Weighted clusters for the spin-1/2 J–Q model on the face-centred cubic lattice, Q = 1

Spins 1/2 sit on the infinite face-centred cubic lattice. Its 3D cell has one site (A), and A(1,0,0) is A shifted by (1,0,0) cells. Each cell's six bonds are equivalent, with J = 1: A–A(1,0,0), A–A(0,1,0), A–A(0,0,1), A–A(1,−1,0), A–A(1,0,1), A–A(0,1,1).
H = Σ J Sᵢ·Sⱼ − Q Σ R counts each bond once, with Q = 1 and ħ = 1. Each cell has a term R on the rings A–A(0,0,1)–A(1,−1,1)–A(1,−1,0), A–A(0,1,0)–A(1,1,1)–A(1,0,1) and A–A(0,1,1)–A(1,1,1)–A(1,0,0). On a ring 1–2–3–4, R = Π₁₂Π₃₄ + Π₁₄Π₂₃, with the singlet projector Πᵢⱼ = 1/4 − Sᵢ·Sⱼ. Bound the ground-state energy per site, e.

Bounds are rounded outwards (lower ones down, upper ones up), and a tiny safety margin can shift even round values. Unless stated otherwise, gaps and percentages come from the printed numbers.

Let c be the mean of ⟨S·S⟩ over the bonds and r that of ⟨R⟩ over the rings. Then e = 6c − 3r. One bond has S·S = −3/4, 1/4 at total spin 0, 1, with levels −0.75, 0.25. R lies between 0 and 3/2. Term by term, e ≥ −6 × 0.75 − 3 × 1.5 = −9.0000.

Any state bounds e from above. These repeat a unit along the given cell vectors, perhaps with commuting or disjoint gates on top, so that interval arithmetic can evaluate them on the infinite lattice.
optimized unit | repeated by | e ≤
two unentangled spins | (1,0,0) (1,−1,1) (0,1,1) | −1.5 + 10⁻⁶
one 16-site cluster | (3,0,1) (1,−2,1) (0,2,2) | −1.7173
one 16-site cluster joined by four 4-site gates | (3,0,1) (1,−2,1) (0,2,2) | −1.7986

For Anderson's cluster bound, spread one cell's total couplings, 6 for c and −3 for r, over the matching terms in a cluster, to make an operator W. Averaged over its symmetry copies, ⟨W⟩ = e in the ground state, so e ≥ λ for its lowest eigenvalue λ. The weights can be tuned, and other terms added with weights that cancel over equivalent places, since neither changes that average. These are six of 39 clusters tried with tuned weights, each the best trade-off of bound and simplicity in its size range, except V, picked as a weaker contrast:
I, a square with two of its 26 neighbours: A, A(1,0,0), A(1,1,1), A(0,1,1), A(0,1,0), A(1,0,1)
II, A with seven of its twelve neighbours: A, A(−1,0,0), A(0,1,1), A(0,−1,−1), A(0,−1,0), A(0,0,1), A(−1,1,0), A(−1,0,−1)
III, a triangle with eight of its 22 neighbours: A, A(1,0,0), A(0,0,−1), A(0,1,0), A(0,−1,−1), A(1,−1,0), A(1,−1,−1), A(1,0,1), A(1,0,−1), A(1,1,0), A(1,1,1)
IV, a tetrahedron with nine of its 24 neighbours: A, A(1,0,0), A(0,1,0), A(0,0,−1), A(0,1,1), A(0,1,−1), A(0,−1,−1), A(1,1,0), A(1,−1,0), A(1,0,1), A(1,0,−1), A(1,1,1), A(1,−1,−1)
V, A with its twelve neighbours: A, A(1,0,0), A(−1,0,0), A(0,1,0), A(0,−1,0), A(0,0,1), A(0,0,−1), A(1,−1,0), A(−1,1,0), A(1,0,1), A(−1,0,−1), A(0,1,1), A(0,−1,−1)
VI, A with eleven of its twelve neighbours and four further sites: A, A(−1,0,0), A(0,1,1), A(0,−1,−1), A(0,−1,0), A(0,0,1), A(−1,1,0), A(−1,0,−1), A(0,1,0), A(0,0,−1), A(1,−1,0), A(1,0,1), A(−1,1,1), A(−1,−1,−1), A(1,−1,1), A(−1,1,−1)

The table has certified lower bounds on e, with the number of free weights in brackets. The gap is from a row's best bound to the best trial state's energy, relative to 1.4236, that state's depth below the infinite-temperature energy −0.375.
cluster | sites | bonds | equal weights | tuned weights | added pair terms | added four-site terms | gap | seconds
I | 6 | 12 | −3.5001 | none free | none free | none free | 120% | <0.1
II | 8 | 17 | −4.7401 | −3.2273 (5) | −3.1472 (7) | −2.8946 (29) | 77% | 0.4
III | 11 | 28 | −3.5844 | −2.7850 (17) | −2.7444 (28) | not run | 66% | 1
IV | 13 | 36 | −2.7972 | −2.5869 (8) | −2.5446 (13) | not run | 52% | 2
V | 13 | 36 | −2.9796 | −2.6724 (1) | none free | −2.6342 (4) | 59% | 1
VI | 16 | 47 | −2.7162 | −2.3739 (18) | −2.3140 (38) | not run | 36% | 38
On VI, tuned weights close 37% of the gap from −2.7162 and added pair terms 6.5%.

Number the sites of IV from 1 to 13. Each row's terms share its weight evenly.
for | terms | equal weight | mean in a ground state of that W | tuned weight
c | 1–2, 2–3, 2–4 | 0.5 | −0.185 | 1.848
c | 1–3, 1–4, 3–4 | 0.5 | −0.168 | 0.458
c | 1–5, 1–7, 3–5, 3–6, 4–6, 4–7 | 1 | −0.107 | −1.213
c | 1–9, 1–10, 3–8, 3–12, 4–11, 4–13 | 1 | −0.152 | 1.008
c | 2–8, 2–9, 2–10, 2–11, 2–12, 2–13 | 1 | −0.100 | 4.63
c | 5–10, 5–12, 6–8, 6–11, 7–9, 7–13 | 1 | −0.222 | −1.695
c | 8–11, 9–13, 10–12 | 0.5 | −0.172 | 0.535
c | 8–12, 9–10, 11–13 | 0.5 | −0.251 | 0.429
r | 1–5–12–2, 3–5–10–2, 4–6–8–2, 6–3–2–11, 7–1–2–13, 7–4–2–9 | −2 | 0.599 | −3.047
r | 1–3–12–10, 4–1–9–13, 4–3–8–11 | −1 | 0.631 | 0.047
Equal weights let c be −0.251 on 8–12 but −0.100 on the equivalent 2–8. Tuning gives these two terms the weights 0.14 and 0.77, and both means become −0.147 in a mixture of the tuned W's lowest states. For total Sᶻ = 1/2, 3/2, 5/2, 7/2, 9/2, W's lowest levels are −2.5869, −2.5865, −2.5865, −2.5766, −2.3942, and no other sector goes below the least of them. With these rounded weights, interval Cholesky factorization proves W ≥ −2.5870, so e ≥ −2.5870. The table's −2.5869 comes from a separate certificate, with the weights tuned to seven decimals.

That optimum still tells apart operators that the lattice makes equivalent. Added terms equalize the sets (a) and (b) in turn, each the best of up to four tried, using four of the five further free weights.
set | added terms | mean just before its turn | weight
(a) | S·S on 1–6, 3–7, 4–5 | −0.007 | −0.15
(a) | S·S on 1–8, 1–11, 3–9, 3–13, 4–10, 4–12 | −0.038 | −0.02
(a) | S·S on 5–8, 5–9, 6–12, 6–13, 7–10, 7–11 | −0.055 | −0.36
(a) | S·S on 8–10, 8–13, 9–11, 9–12, 10–13, 11–12 | 0.028 | 0.53
(b) | S·S on 1–12, 1–13, 3–10, 3–11, 4–8, 4–9 | 0.196 | 0.95
(b) | S·S on 2–5, 2–6, 2–7 | 0.148 | −0.95
The ten earlier weights are now 1.99, 0.31, −1.51, 0.9, 5.18, −1.93, 0.65, 0.41, −3.01, 0.01. With this rounding, W ≥ −2.5457, so e ≥ −2.5457, a gain of 0.0413. With unrounded weights, the two steps bring 37% and 63% of the gain. The table's −2.5446 comes from a separate certificate, with all 13 free weights tuned to seven decimals.

The best lower bound is the table's entry for VI with added pair terms, whose certificate isn't printed. So −2.3140 ≤ e ≤ −1.7986, which is 0.2986 to 0.8140 below the unentangled state's −1.5. Diagonalizing 15 sites with periods (2,1,2) (2,−2,−1) (1,1,−1) gives an uncertified −1.5955, which the upper bound rules out for the infinite lattice.
uncertified mean | optimum of cluster VI | best trial state | difference × coefficient in e
c | −0.1353 | −0.1103 | 0.1500
r | 0.5006 | 0.3789 | 0.3651
The last column adds up to 0.5151, which differs from cluster VI's gap of 0.5154 owing to rounding.

Retuning cluster IV, without added terms, at other values of Q gives these bounds, beside its uncertified means:
Q | e ≥ | c | r
0.25 | −1.3228 | −0.15 | 0.55
0.5 | −1.7400 | −0.15 | 0.56
0.75 | −2.1622 | −0.15 | 0.56
1.25 | −3.0130 | −0.15 | 0.57
1.5 | −3.4402 | −0.15 | 0.57
2 | −4.2961 | −0.14 | 0.57
Used as a trial state at another Q, the original ground state has energy e + (−3r)(Q − 1), which can't be below that row's bound. Since e ≤ −1.7986, Q = 2 gives r ≤ (−4.2961 + 1.7986)/(−3) ≤ 0.833 and Q = 0.25 gives r ≥ (−1.3228 + 1.7986)/2.25 ≥ 0.211.